Casimir bounds for a Heisenberg magnet on a graph of eight sites and ten bonds

Site i has spin sᵢ and spin vector Sᵢ (ħ = 1). Enclose the lowest eigenvalue E₀ of
  (a) H = S₁·S₂ + S₁·S₃ + S₂·S₄ + S₃·S₄ + S₃·S₅ + S₄·S₆ + S₄·S₇ + S₅·S₇ + S₆·S₈ + S₇·S₈, with all spins 1/2
  (b) H = 2S₁·S₂ + S₁·S₃ + S₂·S₄ + S₃·S₄ + 2S₃·S₅ + S₄·S₆ + S₄·S₇ + S₅·S₇ + 2S₆·S₈ + 2S₇·S₈, with all spins 1
  (c) H = 2S₁·S₂ + S₁·S₃ + 2S₂·S₄ + 2S₃·S₄ + 2S₃·S₅ + 2S₄·S₆ + 2S₄·S₇ + 2S₅·S₇ + 2S₆·S₈ + S₇·S₈, with spin 1 on sites 1, 2, 5, 6 and 8; 1/2 on sites 3, 4 and 7

Bounds are rounded outwards (lower ones down, upper ones up). Percentages come from the rounded numbers as printed.

(a) Giving each term its own lowest eigenvalue, E₀ ≥ −15/2. Larger blocks can do better, and the addition of angular momenta solves some of them.

If the spins of two groups of sites add up to p ≥ q, the scalar product of their spin vectors is at least −q(p + 1). Allowing stars (a site with some of its neighbours), write H as the sum of the left sides in
  S₁·(S₂ + S₃) ≥ −(1/2)·2 = −1
  S₄·(S₂ + S₃ + S₆ + S₇) ≥ −(1/2)·3 = −3/2
  S₅·(S₃ + S₇) ≥ −1
  S₈·(S₆ + S₇) ≥ −1
So E₀ ≥ −9/2 = −4.5. Allowing bipartite blocks (two groups with every bond between them) gains nothing.

For an upper bound, take a + b + c + d, where a = (1,2)(3,4)(5,7)(6,8), b = (1,2)(3,5)(4,6)(7,8), c = (1,3)(2,4)(5,7)(6,8), d = (1,2)(3,5)(4,7)(6,8) are products of singlets (↑↓ − ↓↑)/√2. Between two of them, Sᵢ·Sⱼ is −3/4 or 3/4 times the overlap if their bonds link i to j in an odd or even number of steps, and otherwise 0. So
  ⟨a|H|a⟩ = (3/4)(−1 − 1 − 1 − 1) = −3
  ⟨a|b⟩ = 1/4, ⟨a|H|b⟩ = (3/16)(−1 − 1 − 1 − 1 − 1 − 1 − 1 − 1) = −3/2
  ⟨a|c⟩ = 1/2, ⟨a|H|c⟩ = (3/8)(−1 − 1 − 1 − 1 − 1 − 1) = −9/4
  ⟨a|d⟩ = 1/2, ⟨a|H|d⟩ = (3/8)(−1 − 1 − 1 − 1 − 1 − 1) = −9/4
  ⟨b|H|b⟩ = (3/4)(−1 − 1 − 1 − 1) = −3
  ⟨b|c⟩ = 1/8, ⟨b|H|c⟩ = (3/32)(−1 − 1 − 1 − 1 − 1 − 1 − 1 − 1 − 1 − 1) = −15/16
  ⟨b|d⟩ = 1/2, ⟨b|H|d⟩ = (3/8)(−1 − 1 − 1 − 1 − 1 − 1) = −9/4
  ⟨c|H|c⟩ = (3/4)(−1 − 1 − 1 − 1) = −3
  ⟨c|d⟩ = 1/4, ⟨c|H|d⟩ = (3/16)(−1 − 1 − 1 − 1 − 1 − 1 − 1 − 1) = −3/2
  ⟨d|H|d⟩ = (3/4)(−1 − 1 − 1 − 1) = −3
and ⟨H⟩ = [−3 + 2·(−3/2) + 2·(−9/4) + 2·(−9/4) − 3 + 2·(−15/16) + 2·(−9/4) − 3 + 2·(−3/2) − 3]/[1 + 2·(1/4) + 2·(1/2) + 2·(1/2) + 1 + 2·(1/8) + 2·(1/2) + 1 + 2·(1/4) + 1] = −89/22 ≤ −4.0454.

Hence −4.5 ≤ E₀ ≤ −4.0454, a gap of 11% of the trial energy's depth below the spectrum's mean (at 0). Numerically (uncertified) E₀ ≈ −4.2191, so the lower bound has 62% of the slack.

(b) Term by term, E₀ ≥ −28.

Allowing stars, write H as the sum of the left sides in
  S₁·S₂ ≥ −1·2 = −2
  S₃·S₅ ≥ −2
  S₁·(S₂ + S₃) ≥ −1·3 = −3
  S₄·(S₂ + S₃ + S₆ + S₇) ≥ −1·5 = −5
  S₅·(S₃ + S₇) ≥ −3
  2S₈·(S₆ + S₇) ≥ −2·1·3 = −6
The shared terms add up: 1 + 1 = 2 for S₁·S₂, S₃·S₅. So E₀ ≥ −21. Allowing bipartite blocks gains nothing.

For an upper bound, take the state with
  S₄ + S₅ + S₈ (spin 3) and S₃ + S₆ + S₇ (spin 3) coupled to spin 0, with scalar product −12
  the singlet S₁·S₂ = −2
In a group of sites at its largest spin p, Sᵢ acts as sᵢ/p times the group's spin, and an inner bond gives sᵢsⱼ. A bond between separate factors of the state gives ⟨Sᵢᶻ⟩⟨Sⱼᶻ⟩. This gives ⟨H⟩ = 2·(−2) − 4/3 + 2·(−4/3) − 4/3 − 4/3 − 4/3 + 2·(−4/3) + 2·(−4/3) = −52/3 ≤ −17.3333.

Hence −21 ≤ E₀ ≤ −17.3333, a gap of 21% of the trial energy's depth below the spectrum's mean (at 0). Numerically E₀ ≈ −19.4324, so the upper bound has 57% of the slack.

(c) Term by term, E₀ ≥ −21.

Allowing stars, write H as the sum of the left sides in
  2S₂·(S₁ + S₄) ≥ −2·1·(5/2) = −5
  S₃·(S₄ + S₅) ≥ −(1/2)·(5/2) = −5/4
  S₃·(S₁ + S₄ + S₅) ≥ −(1/2)·(7/2) = −7/4
  2S₆·(S₄ + S₈) ≥ −5
  S₇·(S₄ + S₅) ≥ −5/4
  S₇·(S₄ + S₅ + S₈) ≥ −7/4
Here 1 + 1 = 2 for S₃·S₄, S₃·S₅, S₄·S₇, S₅·S₇. So E₀ ≥ −16. Allowing bipartite blocks gains nothing.

For an upper bound, take the state with
  S₃ + S₆ + S₇ (spin 2) and S₄ + S₅ + S₈ (spin 5/2) coupled to spin 1/2 down, with scalar product −7 and ⟨S₃ᶻ⟩ = ⟨S₇ᶻ⟩ = 1/6, ⟨S₄ᶻ⟩ = −7/30, ⟨S₅ᶻ⟩ = ⟨S₈ᶻ⟩ = −7/15, ⟨S₆ᶻ⟩ = 1/3
  the singlet S₁·S₂ = −2
The moments follow from a rule: if spins p and q are coupled to total spin S with Sᶻ = S, the first has the mean z component [S(S+1) + p(p+1) − q(q+1)]/(2S + 2). This gives ⟨H⟩ = 2·(−2) + 2·(−7/20) + 2·(−7/10) + 2·(−7/10) + 2·(−7/20) + 2·(−7/10) + 2·(−7/5) − 7/10 = −131/10 = −13.1.

Hence −16 ≤ E₀ ≤ −13.1, a gap of 22% of the trial energy's depth below the spectrum's mean (at 0). Numerically E₀ ≈ −14.8866, so the upper bound has 62% of the slack.